Raising a lower bound one operator at a time: two C–H σ bonds and one lone pair of pyrrolidine with its C2–H9 bond stretched to 2.60 Å

Pyrrolidine (C₄H₉N, SMILES C1CCNC1, with its heavy atoms numbered from the left), with its C2–H9 bond stretched from 1.09 to 2.60 Å. Bond lengths in Å: C1–H7 1.09. We keep 6 electrons in 5 localized RHF/6-31G orbitals, and freeze the other 34. Filled in the mean field: 1 = σ(C1–H7), 2 = σ(C2–H9), 3 = sp(N). Empty: 4 = σ*(C2–H9), 5 = σ*(C1–H7).

Let a_p and b_p remove an up and a down electron from orbital p, and E_pq = a_p†a_q + b_p†b_q. Then H = Σ h_pq E_pq + ½ Σ (pq|rs) (E_pq E_rs − δ_qr E_ps) is defined by these rounded integrals, with h_pq = h_qp and (pq|rs) = (qp|rs) = (rs|pq). Any others are set to zero. That can drop small repulsion integrals, apart from their mean field, which we add to h. With that and the rounding, this H is only a model of the active space. Energies are in millihartree.
h11 = −2073, h22 = −1338, h33 = −1835, h44 = −1299, h55 = −1188, h12 = 23, h13 = 1, h14 = −16, h15 = −68, h23 = −22, h24 = −132, h25 = 16, h34 = 9, h45 = 24
(11|11) = 681, (11|22) = 177, (11|33) = 176, (11|44) = 217, (11|55) = 634, (22|22) = 407, (22|33) = 139, (22|44) = 399, (22|55) = 177, (33|33) = 721, (33|44) = 166, (33|55) = 175, (44|44) = 466, (44|55) = 216, (55|55) = 638
(12|12) = 2, (14|14) = 4, (15|15) = 158, (24|24) = 161, (25|25) = 2, (34|34) = 3, (45|45) = 2
(11|12) = 8, (11|13) = 6, (11|14) = 33, (11|15) = −3, (11|23) = 4, (11|24) = 53, (11|25) = −16, (11|34) = 3, (11|45) = 12, (22|12) = −4, (22|13) = −2, (22|14) = −14, (22|15) = 20, (22|24) = −43, (22|25) = 10, (22|34) = 14, (22|45) = −6, (33|12) = −3, (33|13) = 2, (33|15) = 16, (33|24) = 35, (33|34) = −34, (33|45) = 4, (44|12) = −9, (44|13) = −2, (44|14) = −16, (44|15) = 29, (44|23) = 4, (44|24) = 43, (44|25) = 8, (44|34) = 16, (55|12) = 8, (55|13) = 5, (55|14) = 30, (55|15) = −9, (55|23) = 3, (55|24) = 51, (55|25) = −16, (55|34) = 3, (55|45) = 12
(12|14) = 2, (12|15) = −6, (12|24) = −10, (14|15) = 2, (14|24) = −3, (14|45) = 2, (15|24) = 10, (15|25) = 6, (15|45) = 12, (23|24) = 10, (24|25) = −7, (24|45) = 10

E₀ is the lowest energy of this finite-basis H for 6 electrons with total spin 0. ⟨H⟩ is linear in the moments γ_pq = ⟨E_pq⟩ and Γ(pq|rs) = ⟨E_pq E_rs⟩ − δ_qr γ_ps, the spin-free one- and two-electron reduced density matrices (RDMs). As H is real, we can take the state to be real, with γ_pq = γ_qp and Γ(pq|rs) = Γ(rs|pq) = Γ(qp|sr). Minimizing ⟨H⟩ over all values of the moments that meet a chosen set of necessary conditions is a semidefinite program, and gives a lower bound (the variational 2-RDM method, or bootstrap).

Our operators are the excitations E_pq, the triplet excitations M_pq = √6 b_p†a_q, the singlet pairs S_pq = b_q a_p + b_p a_q, the triplet pairs T_pq = √6 a_q a_p, the hole pairs S† and T†, and c_p = √2 a_p and c†. The square roots only clear fractions. Averaging a state over all directions of its spin leaves γ and Γ unchanged, so we always do so, for trial states too. Then γ and Γ determine the averages of our operators' products. Normal ordering gives
⟨E_pq†E_rs⟩ = δ_pr γ_qs + Γ(qp|rs)
⟨M_pq†M_rs⟩ = 3δ_pr γ_qs − Γ(qp|rs) − 2Γ(qs|rp)
⟨S_pq†S_rs⟩ = Γ(pr|qs) + Γ(ps|qr)
⟨T_pq†T_rs⟩ = Γ(pr|qs) − Γ(ps|qr)
For holes, add 2δ_pq w_rs + 2δ_rs w_pq − δ_ps w_rq − δ_rq w_ps to each Γ(pq|rs), where w = δ − γ.

The N-representability conditions that we impose are:
- Sum rules, two for the number of electrons and one for the total spin: Σ γ_pp = 6, Σ_r Γ(pq|rr) = 5γ_pq and Σ_r Γ(pr|rq) = −γ_pq.
- Box bounds: 0 ≤ γ_pp ≤ 2, 0 ≤ Γ(pp|qq) ≤ 4, and any other γ is within ±1 and Γ within ±2.
- ⟨A†A⟩ ≥ 0 for each single operator A above.
- The square O†O has ⟨O†O⟩ ≥ 0 for every real combination O of the operators in a chosen basis, so that their moment matrix ⟨A†B⟩ is positive semidefinite. It has a block for each type of operator, and the constant 1 counts as type E. Complete blocks give the P (S, T), Q (S†, T†) and G (E, M) conditions.

This H is small enough to diagonalize, so we do that first. To make a trial state, we take the main kets of the exact lowest state, and optimize and round their amplitudes. This trial state, which we don't normalize, gives an upper bound. In its kets, pq creates the singlet pair a_p†b_q† + a_q†b_p†, and pp creates a_p†b_p†.
ψ = 200|11 22 33⟩ − 78|11 33 44⟩ + 18|11 24 33⟩ − 18|22 33 55⟩ + 7|33 44 55⟩ + 5|11 33 45⟩ + 2|14 22 33⟩ − 2|24 33 55⟩ + |12 33 55⟩ − |15 24 33⟩
Its energy is U ≈ −6797.055, and its correlation energy, counted from its first ket, is 78. The orbitals hold 1.98, 1.72, 2.00, 0.28 and 0.02 electrons. By the gap we mean U minus the lower bound, and by a gain or loss a rise or fall of the lower bound. We also solve with complete blocks beforehand, and use that bound and E₀ to judge our progress and decide when to stop.

We start with the operators that come nearest to annihilating ψ, those whose ⟨A†A⟩ in ψ is under 0.5 times its average over all states with this number and spin:
Block E: all but the constant, E11, E22, E33, E41, E42, E43, E51, E52 and E53
Block M: all but M21, M23, M24, M41, M42, M43, M51, M52, M53 and M54
Block S: all but S11, S12, S13, S22, S23 and S33
Block S†: all but S22†, S25†, S44†, S45† and S55†
Block T: all but T12, T13 and T23
Block T†: all but T25† and T45†
Block c: c4, c5
Block c†: c1†, c2†, c3†
The bound is then −7495.

At each step we look for single operators or small groups that would rule out the current minimizer, and shortlist them, mainly by cheap estimates that use ψ. We try each candidate by solving again, and keep the one that raises the bound most per operator. Those that we show or work through are picked afterwards: the winner, and a sample that favours large gains and violations. Choices are made before rounding, and ties or very near ties are broken arbitrarily. Gains, losses and computed bounds follow from the rounded gaps, so a very small gain or loss shows as zero. Moments, matrix entries, weights and other diagnostics are each rounded from unrounded values, so they can disagree in the last digits, or show as zero when small. Numbers are computed in floating point unless they are called proved. Proved bounds are rounded outwards, and the windows between them come from the printed numbers, as do percentages. By the minimizer we mean the optimal moments, taken near their analytic centre if they aren't unique.

The dual solution is a certificate: it writes ⟨H⟩ as the bound plus nonnegative terms, such as weighted squares. A term's slack is its value in ψ, so the slacks add up to the gap and show where the bound, or ψ, falls short. In a tight certificate, an operator's square can therefore have a large weight only if the operator nearly annihilates ψ. A certificate's split into squares isn't unique, so squares that we quote in different places can come from different splits.

Step 1. The gap is 698. We try 40 candidates.
Terms with most slack, taking at most one from each block: 158(2 + Γ(15|15)) has 288; 161(2 + Γ(24|24)) has 215.
The off-diagonal moments that lower the minimizer's energy most, relative to ψ, are Γ(15|15) = −2 (−0.18 in ψ; coefficient 158 in ⟨H⟩, counting every term with this moment), γ24 = 1 (0.09 in ψ; coefficient −264 in ⟨H⟩) and Γ(24|24) = −2 (−0.67 in ψ; coefficient 161 in ⟨H⟩).
As a check, we then solve for each operator not yet in block E, with these gains: the constant → 8; E11 → 8; E22 → 8; E33 → 8; E41 → 36; E42 → 304; E43 → 12; E51 → 350; E52 → 59; E53 → 4.
And for each not yet in block M: M21 → 0; M23 → 0; M24 → 0; M41 → 41; M42 → 46; M43 → 10; M51 → 311; M52 → 49; M53 → 2; M54 → 0.
And for each not yet in block S: S11 → 313; S12 → 42; S13 → 6; S22 → 291; S23 → 4; S33 → 8.
And for each not yet in block S†: S22† → 0; S25† → 0; S44† → 32; S45† → 14; S55† → 322.
And for each not yet in block T: T12 → 6; T13 → 6; T23 → 4.
And for each not yet in block T†: T25† → 0; T45† → 6.
And for each not yet in block c: c1 → 4; c2 → 2; c3 → 2.
And for each not yet in block c†: c4† → 6; c5† → 2.
The best of these is also the best of our candidates. We keep E51, which moves an electron from σ(C1–H7) to σ*(C1–H7).

In tables, O combines the new operators, and perhaps some already in the basis, so that its square has a negative average at the minimizer.

Step 2. The gap is 348. We try 42 candidates, and show 8.
Slack in each block or other part of the certificate, leaving out any that rounds to zero: box bounds 276, single operators 7, E 44, M 4, S 13, S† 4.
Off the diagonal, the energy is lowered most by γ24 = 1 (0.09 in ψ; coefficient −264 in ⟨H⟩), Γ(24|24) = −2 (−0.67 in ψ; coefficient 161 in ⟨H⟩), Γ(22|24) = 1.00 (0.15 in ψ; coefficient −86 in ⟨H⟩) and Γ(33|34) = 1.00 (0.00 in ψ; coefficient −68 in ⟨H⟩).
The minimizer has Γ(11|34) = 2 (0.00 in ψ; coefficient 6 in ⟨H⟩) and Γ(11|24) = 2.00 (0.19 in ψ; coefficient 106 in ⟨H⟩). For A = T14, B = T12 and C = T13,
⟨A†A⟩ = Γ(11|44) − Γ(14|41) = 0.31
⟨A†B⟩ = Γ(11|24) − Γ(12|41) = 3.00, ⟨B†B⟩ = Γ(11|22) − Γ(12|21) = 5.37
⟨A†C⟩ = Γ(11|34) − Γ(13|41) = 3.00, ⟨B†C⟩ = Γ(11|23) − Γ(12|31) = 0.00, ⟨C†C⟩ = Γ(11|33) − Γ(13|31) = 5.68
So O = A − 0.4B − 0.4C has ⟨O†O⟩ = −2.7, against 2.4 in ψ.
Adding T12 and T13 would constrain Γ(11|34), whose box-bound term has slack 2. They gain 3, and separately they gain 1 and 1.
Other candidates:
add | O | ⟨O†O⟩ | in ψ | gain
E22 | E34 − 0.4 E22 | −1.0 | 0.55 | 5
E42 | E14 + E25 − E42 | −6.1 | 1.7 | 257
M21 | M12 − M21 | −1.0 | 0.86 | 1
M42 | M14 + M25 + M42 | −18 | 4.9 | 44
M43 | M34 − 0.6 M43 | −5.2 | 1.9 | 8
S22 | S22 + S44 + S55 | −12 | 1.3 | 287
S44† | S11† + S33† + S44† | −12 | 3.5 | 27
We keep S22, which takes a singlet pair from σ(C2–H9). To see why S44 and S22 go together, note that S44|11 33 44⟩ = S22|11 22 33⟩. These kets have amplitudes −78 and 200 in ψ, so they cancel in S44 + 0.39 S22. Its square averages to 0.0001 in ψ, against 0.52 for S44 alone. The new certificate has S22 in the square of S44 + 0.43 S22 − 0.09 S45 + 0.05 S34 + …, with weight 93, and its cross terms with S22 supply all of the coefficient 161 of Γ(24|24) in ⟨H⟩.

Step 3. The gap is 60.8. We try 41 candidates, and show 8.
Slack by part: box bounds 28, E 23, M 4, S 3, S† 3.
Terms with most slack: the square of E15 + 0.3 E51 + 0.27 E45 + 0.23 E24 + … with weight 203 has 21; 6.0(2 − Γ(14|24)) has 12.
The minimizer has Γ(22|34) = 1.99 (0.00 in ψ; coefficient 28 in ⟨H⟩), γ22 = 1.68, γ44 = 0.32, Γ(22|22) = 1.60 and Γ(34|43) = −0.32. For O = E34 − 0.5 E22,
⟨O†O⟩ = [γ44 + Γ(34|43)] + 0.25[γ22 + Γ(22|22)] − Γ(22|34) = 0.00 + 0.82 − 1.99 = −1.17, against 0.86 in ψ.
Adding E22 gains 2.5.
Other candidates:
add | O | ⟨O†O⟩ | in ψ | gain
M42 | M14 + 0.7 M42 | −5.9 | 2.5 | 13.7
M43 | M34 − 0.7 M43 | −5.9 | 2.5 | 7.7
S11 | S44 + 0.7 S11 | −3.2 | 2.5 | 16.4
S12 | S44 − 0.9 S12 | −5.2 | 1.9 | 12.1
S44† | S44† + 0.9 S11† + 0.9 S33† | −11 | 3.4 | 27.7
T13 | T14 − 0.5 T13 | −0.62 | 2.3 | 1.2
T45† | T35† + 0.5 T45† | −1.8 | 1.3 | 2.0
We keep S44†, which puts a singlet pair into σ*(C2–H9). Note that S24†|11 24 33⟩ = −S44†|11 22 33⟩. These kets have amplitudes 18 and 200 in ψ, so they cancel in S24† + 0.09 S44†. Its square averages to 0.0013 in ψ, against 0.029 for S24† alone. The new certificate has S44† in the square of S24† − 0.38 S12† + 0.25 S11† + 0.11 S44† + …, with weight 35, and its cross terms with S44† supply all of the coefficient −6 of Γ(14|24) in ⟨H⟩.

If a square averages to −v at the minimizer, forcing it up to zero should raise the bound by about kv²/2, where k is its stiffness. A new operator often gains more than that, since it allows other squares too. One extra solve gives the stiffness of every square: 1/k = gᵀ(∇²Φ)⁻¹g, where g is the gradient of that average with respect to the independent moments, and Φ = −μ Σ log det is the interior-point solver's barrier, summed over the blocks and scalar inequalities, at the central path's point with μ = gap/200. These estimates can be a poor guide, so we leave them out at steps where box bounds account for much of the gap.

Step 4. The gap is 33.1. We try 34 candidates, and show 10.
Terms with most slack: the square of E15 + 0.3 E51 + 0.22 E24 + 0.22 E45 + … with weight 208 has 21.
(a) The minimizer has Γ(15|42) = 0.166 (0.01 in ψ; coefficient 20 in ⟨H⟩), γ22 = 1.685 (1.72 in ψ), Γ(12|21) = −1.608 (−1.71 in ψ; coefficient 2 in ⟨H⟩), γ44 = 0.32, Γ(11|22) = 3.323, Γ(12|45) = −0.04, Γ(44|55) = 0.05 and Γ(45|54) = −0.01. For O = M12 + 0.3 M54,
⟨O†O⟩ = [3γ22 − 2Γ(11|22) − Γ(12|21)] + 0.09[3γ44 − 2Γ(44|55) − Γ(45|54)] − 0.6[Γ(12|45) + 2Γ(15|42)] = 0.017 + 0.078 − 0.175 = −0.080, against 0.11 in ψ.
Adding M54 would give the enlarged matrix the lowest eigenvalue −0.088, whose eigenvector's square has stiffness 330, which suggests a gain of 1.3. It gains 3.6.
(b) The minimizer has Γ(11|11) = 1.89 (1.98 in ψ), Γ(15|15) = −0.42 (−0.18 in ψ; coefficient 158 in ⟨H⟩), γ11 = 1.942, γ55 = 0.06 and Γ(55|55) = 0.00. For O = S11† + 0.2 S55†,
⟨O†O⟩ = [4 − 4γ11 + 2Γ(11|11)] + 0.04[4 − 4γ55 + 2Γ(55|55)] + 0.8Γ(15|15) = 0.012 + 0.150 − 0.336 = −0.174, against 0.048 in ψ.
Adding S55† would give eigenvalue −0.18 and stiffness 500, so we expect 8.1. It gains 10.3.
(c) The minimizer has Γ(15|24) = −0.77 (−0.02 in ψ; coefficient 20 in ⟨H⟩), Γ(15|51) = 0.03 and Γ(24|42) = 0.02. For O = E15 + 0.4 E42,
⟨O†O⟩ = [γ55 + Γ(15|51)] + 0.16[γ22 + Γ(24|42)] + 0.8Γ(15|24) = 0.09 + 0.27 − 0.62 = −0.26, against 0.28 in ψ.
Adding E42 would give eigenvalue −0.40 and stiffness 150, so we expect 12. It gains 8.3.
Gains from other candidates: the constant → 0.4; M41 → 0.0; M51 → 2.1; M52 → 0.0; S11 → 8.6; S12 → 0.4; T45† → 0.1.
We keep S55†, which puts a singlet pair into σ*(C1–H7). Note that S11†|22 33 55⟩ = S55†|11 22 33⟩. These kets have amplitudes −18 and 200 in ψ, so they cancel in S11† + 0.09 S55†. Its square averages to 0.00003 in ψ, against 0.032 for S11† alone. The new certificate has S55† in the square of S11† + 0.14 S55† + 0.1 S14† − 0.09 S15† + …, with weight 190, and its cross terms with S55† supply 107 of the coefficient 158 of Γ(15|15) in ⟨H⟩.

Step 5. The gap is 22.75. We try 36 candidates, and show 8.
Terms with most slack: the square of E15 + 0.82 E24 + 0.71 E45 + 0.47 E51 + … with weight 29 has 13.
Off the diagonal, the energy is lowered most by Γ(15|24) = −0.78 (−0.02 in ψ; coefficient 20 in ⟨H⟩), Γ(15|15) = −0.27 (−0.18 in ψ; coefficient 158 in ⟨H⟩) and Γ(24|24) = −0.701 (−0.667 in ψ; coefficient 161 in ⟨H⟩).
The minimizer has γ22 = 1.67 (1.72 in ψ) and Γ(23|32) = −1.67 (−1.72 in ψ; coefficient 0 in ⟨H⟩). For A = M25, B = M32, C = M44 and D = M24,
⟨A†A⟩ = 3γ55 − 2Γ(22|55) − Γ(25|52) = 0.001
⟨A†B⟩ = −3Γ(23|25) = 0.0001, ⟨B†B⟩ = 3γ22 − 2Γ(22|33) − Γ(23|32) = 0.001
⟨A†C⟩ = −2Γ(24|45) − Γ(25|44) = −0.005, ⟨B†C⟩ = −Γ(23|44) − 2Γ(24|43) = −0.004, ⟨C†C⟩ = 3γ44 − 3Γ(44|44) = 0.066
⟨A†D⟩ = 3γ45 − 2Γ(22|45) − Γ(24|52) = −0.055, ⟨B†D⟩ = −3Γ(23|24) = 0.025, ⟨C†D⟩ = −3Γ(24|44) = 0.212, ⟨D†D⟩ = 3γ44 − 2Γ(22|44) − Γ(24|42) = 0.92
So O = A − B − 0.6C + 0.2D has ⟨O†O⟩ = −0.019, against 0.0082 in ψ.
Adding M24 would give eigenvalue −0.022 and stiffness 270, so we expect 0.07. It gains 0.37.
Other candidates:
add | lowest eigenvector of the enlarged matrix | eigenvalue −v | eigenvector's square in ψ | k | kv²/2 | gain
E42 | 0.7 E15 + 0.5 E24 + 0.4 E42 + 0.2 E51 + … | −0.44 | 0.14 | 190 | 18 | 11.44
M41 | 0.9 M25 − 0.3 M41 − 0.1 M11 + 0.1 M44 + … | −0.46 | 0.39 | 0.20 | 0.02 | 0.24
M51 | 0.8 M15 − 0.3 M45 + 0.3 M44 − 0.1 M51 + … | −0.023 | 0.026 | 13 | <0.01 | 0.32
M54 | 0.9 M12 + 0.3 M54 − 0.2 M14 − 0.05 M34 + … | −0.060 | 0.083 | 480 | 0.86 | 1.53
S11 | S55 + 0.1 S45 + 0.1 S11 − 0.07 S14 + … | −0.076 | 0.012 | 1400 | 4.0 | 5.25
S22† | 0.7 S22† − 0.5 S12† + 0.3 S44† − 0.2 S33† + … | −0.16 | 0.015 | 42 | 0.54 | 3.95
S25† | 0.9 S14† − 0.3 S25† + 0.2 S24† + 0.1 S11† + … | −0.050 | 0.040 | 570 | 0.71 | 1.78
We keep E42, which moves an electron from σ(C2–H9) to σ*(C2–H9). Note that E24|11 33 44⟩ = E42|11 22 33⟩. These kets have amplitudes −78 and 200 in ψ, so they cancel in E24 + 0.39 E42. Its square averages to 0.033 in ψ, against 0.29 for E24 alone. The new certificate has E42 in the square of E15 + 0.56 E24 − 0.53 E45 + 0.29 E42 + …, with weight 30, and its cross terms with E42 supply 17 of the coefficient 20 of Γ(15|24) in ⟨H⟩.

Step 6. The gap is 11.31. We try 37 candidates, and show 9.
Terms with most slack: the square of S11† + 0.24 S14† + 0.16 S55† + 0.16 S12† + … with weight 177 has 3.0; the square of S55 + 0.18 S45 + 0.06 S14 − 0.05 S15 + … with weight 49 has 1.6; the square of M25 − 0.6 M45 − 0.3 M12 − 0.15 M11 + … with weight 54 has 1.6.
The minimizer has Γ(15|15) = −0.29 (−0.18 in ψ; coefficient 158 in ⟨H⟩) and Γ(44|55) = 0.08 (0.01 in ψ). For A = M15, B = M45, C = M44 and D = M51,
⟨A†A⟩ = 3γ55 − 2Γ(11|55) − Γ(15|51) = 0.138
⟨A†B⟩ = −2Γ(14|55) − Γ(15|54) = 0.011, ⟨B†B⟩ = 3γ55 − 2Γ(44|55) − Γ(45|54) = 0.007
⟨A†C⟩ = −2Γ(14|45) − Γ(15|44) = −0.039, ⟨B†C⟩ = 3γ45 − 3Γ(44|45) = 0.006, ⟨C†C⟩ = 3γ44 − 3Γ(44|44) = 0.065
⟨A†D⟩ = −3Γ(15|15) = 0.871, ⟨B†D⟩ = −3Γ(15|45) = 0.024, ⟨C†D⟩ = −2Γ(14|45) − Γ(15|44) = −0.04, ⟨D†D⟩ = 3γ11 − 2Γ(11|55) − Γ(15|51) = 5.86
So O = A − 0.6B + 0.5C − 0.14D has ⟨O†O⟩ = −0.018, against 0.042 in ψ.
Adding M51 would give eigenvalue −0.018 and stiffness 40, so we expect 0.01. It gains 0.17.
Other candidates:
add | eigenvector | −v | in ψ | k | kv²/2 | gain
E11, E22 | 0.5 E55 − 0.5 E22 + 0.5 E11 − 0.4 E44 + … | −0.059 | 0.0021 | 2300 | 4.0 | 8.19
M24 | 0.6 M45 − 0.5 M25 − 0.4 M12 − 0.3 M24 + … | −0.038 | 0.035 | 600 | 0.43 | 0.86
M24, M42 | 0.7 M24 + 0.4 M12 − 0.3 M14 + 0.3 M15 + … | −0.058 | 0.015 | 0.33 | <0.01 | 0.98
M54 | 0.8 M12 + 0.4 M45 + 0.3 M11 + 0.1 M54 + … | −0.0065 | 0.039 | 1600 | 0.03 | 0.08
S11 | S55 + 0.2 S45 + 0.1 S11 + 0.04 S44 + … | −0.086 | 0.014 | 1700 | 6.3 | 5.89
S22† | 0.8 S22† − 0.3 S24† + 0.3 S44† + 0.3 S11† + … | −0.10 | 0.005 | 44 | 0.22 | 3.66
S25† | 0.7 S14† + 0.6 S24† + 0.2 S11† − 0.2 S25† + … | −0.0094 | 0.012 | 1900 | 0.08 | 0.16
S45† | 0.8 S11† + 0.5 S24† + 0.3 S15† + 0.07 S45† + … | −0.0080 | 0.017 | 190 | 0.01 | 0.16
We keep S11, which takes a singlet pair from σ(C1–H7). Note that S55|22 33 55⟩ = S11|11 22 33⟩. These kets have amplitudes −18 and 200 in ψ, so they cancel in S55 + 0.09 S11. Its square averages to 0.00023 in ψ, against 0.032 for S55 alone. The new certificate has S11 in the square of S55 + 0.11 S11 + 0.09 S45 − 0.08 S25 + …, with weight 143, and its cross terms with S11 supply 64 of the coefficient 158 of Γ(15|15) in ⟨H⟩.

Step 7. The gap is 5.42. We try 34 candidates, and show 9.
Terms with most slack: the square of S14† + 0.46 S11† + 0.43 S12† − 0.09 S15† + … with weight 78 has 1.2; the square of M12 − 0.46 M14 + 0.35 M11 − 0.26 M55 + … with weight 21 has 0.8.
The minimizer has γ44 = 0.2721 (0.2752 in ψ) and Γ(24|44) = −0.065 (−0.060 in ψ; coefficient 86 in ⟨H⟩). For A = M44 and B = M24,
⟨A†A⟩ = 3γ44 − 3Γ(44|44) = 0.028
⟨A†B⟩ = −3Γ(24|44) = 0.196, ⟨B†B⟩ = 3γ44 − 2Γ(22|44) − Γ(24|42) = 0.76
So O = A − 0.3B has ⟨O†O⟩ = −0.021, against 0.0079 in ψ.
Adding M24 would give eigenvalue −0.044 and stiffness 640, so we expect 0.62. It gains 0.95.
Other candidates:
add | eigenvector | −v | in ψ | k | kv²/2 | gain
E11, E22 | 0.6 E24 − 0.4 E22 + 0.4 E11 + 0.3 E55 + … | −0.039 | 0.0041 | 2900 | 2.2 | 3.13
E11, E33 | 0.7 E24 − 0.4 E33 + 0.3 E11 + 0.3 E55 + … | −0.019 | 0.0030 | 7100 | 1.3 | 1.64
E22, E33 | 0.7 E24 − 0.4 E22 + 0.3 E33 + 0.3 E42 + … | −0.025 | 0.0042 | 4100 | 1.3 | 2.88
M42 | 0.8 M44 − 0.4 M11 − 0.2 M34 − 0.1 M42 + … | −0.026 | 0.0073 | 8.8 | <0.01 | 0.32
S12 | 0.7 S55 + 0.5 S45 − 0.3 S24 + 0.09 S12 + … | −0.013 | 0.011 | 1.6 | <0.01 | 0.56
S22† | 0.8 S22† + 0.4 S13† − 0.3 S24† + 0.3 S11† + … | −0.12 | 0.003 | 17 | 0.12 | 2.83
T25† | 0.9 T24† + 0.3 T15† − 0.2 T35† − 0.09 T25† + … | −0.0049 | 0.0012 | 6400 | 0.08 | 0.21
T45† | 0.7 T15† − 0.7 T24† − 0.1 T35† + 0.04 T45† + … | −0.0061 | 0.0050 | 100 | <0.01 | 0.15
We keep S22†, which puts a singlet pair into σ(C2–H9).

Step 8. The gap is 2.587. We try 34 candidates, and show 9.
Slack by part: E 1.26, M 0.17, S 0.33, S† 0.60, T 0.15, T† 0.08.
add | eigenvector | −v | in ψ | k | kv²/2 | gain
E22 | 0.6 E25 + 0.6 E14 + 0.4 E24 − 0.09 E22 + … | −0.0061 | 0.010 | 4600 | 0.086 | 0.111
E33 | 0.6 E25 + 0.6 E14 + 0.4 E24 − 0.09 E33 + … | −0.0059 | 0.0093 | 4700 | 0.082 | 0.103
E52 | 0.6 E15 + 0.5 E25 − 0.4 E24 + 0.04 E52 + … | −0.0017 | 0.0057 | 9.0 | <0.001 | 0.109
M24, M42, M51 | 0.7 M15 + 0.7 M24 − 0.3 M42 − 0.07 M51 + … | −0.073 | 0.0019 | 0.0078 | <0.001 | 0.265
M24, M51 | 0.7 M15 − 0.4 M44 + 0.3 M22 + 0.3 M24 + … | −0.028 | 0.011 | 0.93 | <0.001 | 0.112
M24, M54 | 0.7 M44 − 0.4 M12 − 0.3 M24 − 0.3 M55 + … | −0.023 | 0.018 | 590 | 0.16 | 0.501
S25† | 0.6 S24† + 0.5 S14† − 0.5 S22† − 0.2 S25† + … | −0.013 | 0.012 | 4300 | 0.36 | 0.774
S45† | 0.8 S22† − 0.4 S24† − 0.4 S15† − 0.1 S45† + … | −0.016 | 0.0062 | 26 | 0.003 | 1.325
T25† | 0.7 T24† − 0.5 T35† + 0.3 T34† − 0.08 T25† + … | −0.0029 | 0.0010 | 6400 | 0.027 | 0.042
We keep S45†, which puts a singlet pair into σ*(C2–H9) and σ*(C1–H7).

Step 9. The gap is 1.262. We try 32 candidates, and show 10.
Slack by part: E 0.24, M 0.14, S 0.21, S† 0.48, T 0.07, T† 0.12.
Terms with most slack: the square of S15† + 0.8 S24† − 0.52 S22† − 0.13 S44† + … with weight 84 has 0.35; the square of E15 + 0.1 E25 − 0.1 E31 + 0.09 E51 + … with weight 273 has 0.19; the square of M11 + 0.54 M55 + 0.28 M12 + 0.22 M34 + … with weight 26 has 0.12.
(a) The minimizer has Γ(14|25) = −0.06 (0.01 in ψ; coefficient 0 in ⟨H⟩) and Γ(12|45) = 0.020 (−0.004 in ψ; coefficient 0 in ⟨H⟩). For A = M15, B = M24, C = M42 and D = M51,
⟨A†A⟩ = 3γ55 − 2Γ(11|55) − Γ(15|51) = 0.05
⟨A†B⟩ = −2Γ(12|45) − Γ(15|42) = −0.06, ⟨B†B⟩ = 3γ44 − 2Γ(22|44) − Γ(24|42) = 0.80
⟨A†C⟩ = −2Γ(14|25) − Γ(15|24) = 0.15, ⟨B†C⟩ = −3Γ(24|24) = 2.01, ⟨C†C⟩ = 3γ22 − 2Γ(22|44) − Γ(24|42) = 5.11
⟨A†D⟩ = −3Γ(15|15) = 0.55, ⟨B†D⟩ = −2Γ(14|25) − Γ(15|24) = 0.15, ⟨C†D⟩ = −2Γ(12|45) − Γ(15|42) = −0.06, ⟨D†D⟩ = 3γ11 − 2Γ(11|55) − Γ(15|51) = 5.94
So O = A + 0.9B − 0.4C − 0.1D has ⟨O†O⟩ = −0.24, against 0.015 in ψ.
Adding M24, M42 and M51 would give eigenvalue −0.13 and stiffness 12, so we expect 0.10. They gain 0.181, and separately they gain 0.058, 0.078 and 0.027.
(b) The minimizer has γ14 = 0.045 (0.017 in ψ; coefficient −32 in ⟨H⟩) and γ44 = 0.281 (0.275 in ψ). For A = T15†, B = T24† and C = T45†,
⟨A†A⟩ = 6 − 3γ11 − 3γ55 + Γ(11|55) − Γ(15|51) = 0.001
⟨A†B⟩ = Γ(12|54) − Γ(14|52) = 0.0015, ⟨B†B⟩ = 6 − 3γ22 − 3γ44 + Γ(22|44) − Γ(24|42) = 0.005
⟨A†C⟩ = −3γ14 + Γ(14|55) − Γ(15|54) = −0.14, ⟨B†C⟩ = 3γ25 + Γ(24|45) − Γ(25|44) = 0.12, ⟨C†C⟩ = 6 − 3γ44 − 3γ55 + Γ(44|55) − Γ(45|54) = 5.12
So O = A − 0.6B + 0.04C has ⟨O†O⟩ = −0.0078, against 0.0053 in ψ.
Adding T45† would give eigenvalue −0.0067 and stiffness 8800, so we expect 0.20. It gains 0.328.
Gains from other candidates: E11 → 0.051; E33 → 0.054; E52 → 0.111; M24 and M42 → 0.159; M41 → 0.097; M54 → 0.090; S12 → 0.286; T12 → 0.285.
We keep T45†, which puts a triplet pair into σ*(C2–H9) and σ*(C1–H7).

Step 10. The gap is 0.934. We try 31 candidates, and show 8.
Terms with most slack: the square of S24† − 0.92 S22† + 0.4 S15† − 0.27 S44† + … with weight 52 has 0.16; the square of E15 + 0.12 E25 − 0.11 E31 + 0.09 E51 + … with weight 288 has 0.15; the square of S15 + 0.62 S55 − 0.28 S44 − 0.25 S25 + … with weight 53 has 0.11.
(a) The minimizer has Γ(15|25) = −0.039 (−0.008 in ψ; coefficient 12 in ⟨H⟩). For A = S55, B = S45, C = S11 and D = S12,
⟨A†A⟩ = 2Γ(55|55) = 0.0336
⟨A†B⟩ = 2Γ(45|55) = −0.0014, ⟨B†B⟩ = Γ(44|55) + Γ(45|54) = 0.010
⟨A†C⟩ = 2Γ(15|15) = −0.363, ⟨B†C⟩ = 2Γ(14|15) = −0.001, ⟨C†C⟩ = 2Γ(11|11) = 3.96
⟨A†D⟩ = 2Γ(15|25) = −0.079, ⟨B†D⟩ = Γ(14|25) + Γ(15|24) = −0.06, ⟨C†D⟩ = 2Γ(11|12) = 0.00, ⟨D†D⟩ = Γ(11|22) + Γ(12|21) = 1.71
So O = A + 0.3B + 0.1C + 0.06D has ⟨O†O⟩ = −0.0049, against 0.0047 in ψ.
Adding S12 would give eigenvalue −0.0067 and stiffness 2100, so we expect 0.047. It gains 0.235.
(b) The minimizer has γ44 = 0.279 (0.275 in ψ). For A = S24†, B = S25† and C = S44†,
⟨A†A⟩ = 2 − γ22 − γ44 + Γ(22|44) + Γ(24|42) = 0.0295
⟨A†B⟩ = −γ45 + Γ(22|45) + Γ(24|52) = 0.0257, ⟨B†B⟩ = 2 − γ22 − γ55 + Γ(22|55) + Γ(25|52) = 0.27
⟨A†C⟩ = −2γ24 + 2Γ(24|44) = −0.3106, ⟨B†C⟩ = 2Γ(24|54) = −0.020, ⟨C†C⟩ = 4 − 4γ44 + 2Γ(44|44) = 3.41
So O = A − 0.1B + 0.09C has ⟨O†O⟩ = −0.00087, against 0.00070 in ψ.
Adding S25† would give eigenvalue −0.0046 and stiffness 3600, so we expect 0.038. It gains 0.233.
Gains from other candidates: E11, E22 and E41 → 0.084; E11, E22 and E52 → 0.428; M24, M42 and M51 → 0.154; M42 → 0.074; T12 → 0.076; T25† → 0.098.
We keep S12, which takes a singlet pair from σ(C1–H7) and σ(C2–H9). The new certificate has S12 in the square of S55 − 0.64 S15 − 0.43 S24 + 0.03 S12 + …, with weight 68, and its cross terms with S12 supply 8.2 of the coefficient 12 of Γ(15|25) in ⟨H⟩.

Step 11. The gap is 0.699. We try 31 candidates, and show 9.
Terms with most slack: the square of S24† − 0.93 S22† − 0.27 S44† + 0.21 S15† + … with weight 49 has 0.12; the square of E15 − 0.12 E32 + 0.09 E51 − 0.07 E31 + … with weight 331 has 0.12; the square of S15 + 0.99 S55 − 0.44 S44 − 0.29 S25 + … with weight 27 has 0.08.
add | eigenvector | −v | in ψ | k | kv²/2 | gain
1 | 0.6 E35 + 0.6 E24 − 0.3 E15 − 0.1 + … | −0.00061 | 0.00088 | 2400 | <0.001 | 0.002
M24, M42 | 0.6 M24 + 0.6 M15 − 0.3 M42 − 0.3 M22 + … | −0.065 | 0.019 | 13 | 0.027 | 0.117
M24, M42, M51 | 0.7 M15 + 0.6 M24 − 0.3 M42 − 0.2 M22 + … | −0.10 | 0.002 | 8.4 | 0.042 | 0.123
M41 | 0.8 M11 − 0.5 M31 − 0.3 M44 + 0.015 M41 + … | −0.00082 | 0.0013 | 8300 | 0.003 | 0.006
M42 | 0.6 M22 − 0.5 M44 − 0.5 M15 + 0.1 M42 + … | −0.027 | 0.012 | 57 | 0.021 | 0.090
M54 | 0.7 M55 − 0.5 M22 − 0.4 M44 + 0.08 M54 + … | −0.0038 | 0.0015 | 3900 | 0.028 | 0.032
S25† | 0.7 S24† − 0.5 S22† + 0.3 S14† − 0.1 S25† + … | −0.0029 | 0.0033 | 7000 | 0.029 | 0.191
T12 | 0.9 T15 − 0.3 T24 + 0.07 T14 − 0.02 T12 + … | −0.0018 | 0.00076 | 23000 | 0.037 | 0.068
T25† | 0.9 T24† − 0.3 T35† − 0.3 T15† − 0.07 T25† + … | −0.0023 | 0.00048 | 12000 | 0.032 | 0.080
We keep S25†, which puts a singlet pair into σ(C2–H9) and σ*(C1–H7). The new certificate has S25† in the square of S24† − 0.39 S22† + 0.19 S11† − 0.08 S25† + …, with weight 145, and its cross terms with S25† supply 17 of the coefficient 20 of Γ(22|25) in ⟨H⟩.

With 11 operators added, the bound is −6797.563 and the gap is 0.508. We stop here, because little is left to gain in this way.

To judge what completing one block would gain, we can add up kv²/2 over the negative eigenvectors that it would have at the last minimizer:
block | lowest eigenvalue | Σ kv²/2 | gain
E | −0.0025 | 0.014 | 0.092
M | −0.069 | 0.041 | 0.051
S | −0.00057 | 0.019 | 0.023
T | −0.00033 | 0.005 | 0.010
T† | −0.00056 | 0.002 | 0.013
Completing every block, which gives all of P, Q and G, would leave a gap of 0.292. Adding the T1 and T2 conditions as well, ⟨O†O + OO†⟩ ≥ 0 for every cubic O, would leave 0.242.

To see which of the first 10 choices still matter, we take each out of the final basis in turn:
operators | gain when added | loss if removed now
E51 | 350 | 2.260
S22 | 287 | 1.633
S44† | 27.7 | 7.48
S55† | 10.3 | 5.58
E42 | 11.44 | 5.71
S11 | 5.89 | 4.61
S22† | 2.83 | 4.14
S45† | 1.325 | 0.394
T45† | 0.328 | 0.295
S12 | 0.235 | 0.193

Call an orbital full if it holds over 1.5 electrons in ψ, empty if under 0.5, and otherwise half-full. This is what the bound loses when a whole class of operators is taken out of the basis, leaving aside the constant and any linear operators:
block | takes electrons from | puts them into | operators | loss
E | full | full | 6 | 0.029
E | empty | full | 6 | 8.13
E | full | empty | 2 | 7.91
E | empty | empty | 4 | 1.645
M | full | full | 7 | 0.012
M | empty | full | 5 | 0.021
M | empty | empty | 3 | 0.013
S | full, full | – | 3 | 7.80
S | empty, full | – | 6 | 0.808
S | empty, empty | – | 3 | 8.57
S† | – | full, full | 6 | 25.87
S† | – | empty, full | 6 | 3.78
S† | – | empty, empty | 3 | 14.53
T | empty, full | – | 6 | 0.830
T | empty, empty | – | 1 | 0.056
T† | – | full, full | 3 | 0.072
T† | – | empty, full | 5 | 0.355
T† | – | empty, empty | 1 | 0.295

The sum-of-squares certificate for the conditions that we chose, rounded to rational numbers and verified in exact arithmetic, proves E₀ ≥ −6797.563. These are some of its main squares:
weight | operator | slack
389 | E15 + 0.09 E51 − 0.04 E12 + 0.03 E25 + … | 0.10
161 | S24† − 0.27 S22† − 0.09 S15† − 0.07 S25† + … | 0.03
125 | S11† + 0.16 S14† − 0.09 S15† + 0.09 S55† + … | 0.05
110 | S55 + 0.09 S11 − 0.07 S15 − 0.06 S25 + … | 0.04
56 | S44 + 0.39 S22 + 0.08 S25 − 0.04 S14 + … | 0.01
44 | S22† + 0.39 S44† − 0.13 S14† − 0.12 S12† + … | 0.02
Since E15 puts an electron into the nearly full σ(C1–H7), it nearly annihilates ψ, and its square averages to only 0.016 there.

With the trial state, we have proved −6797.563 ≤ E₀ ≤ −6797.054, a window of 0.509, or 0.65% of ψ's correlation energy. Our earlier diagonalization gave E₀ ≈ −6797.297, so the lower bound is off by 0.266 and the upper by 0.243.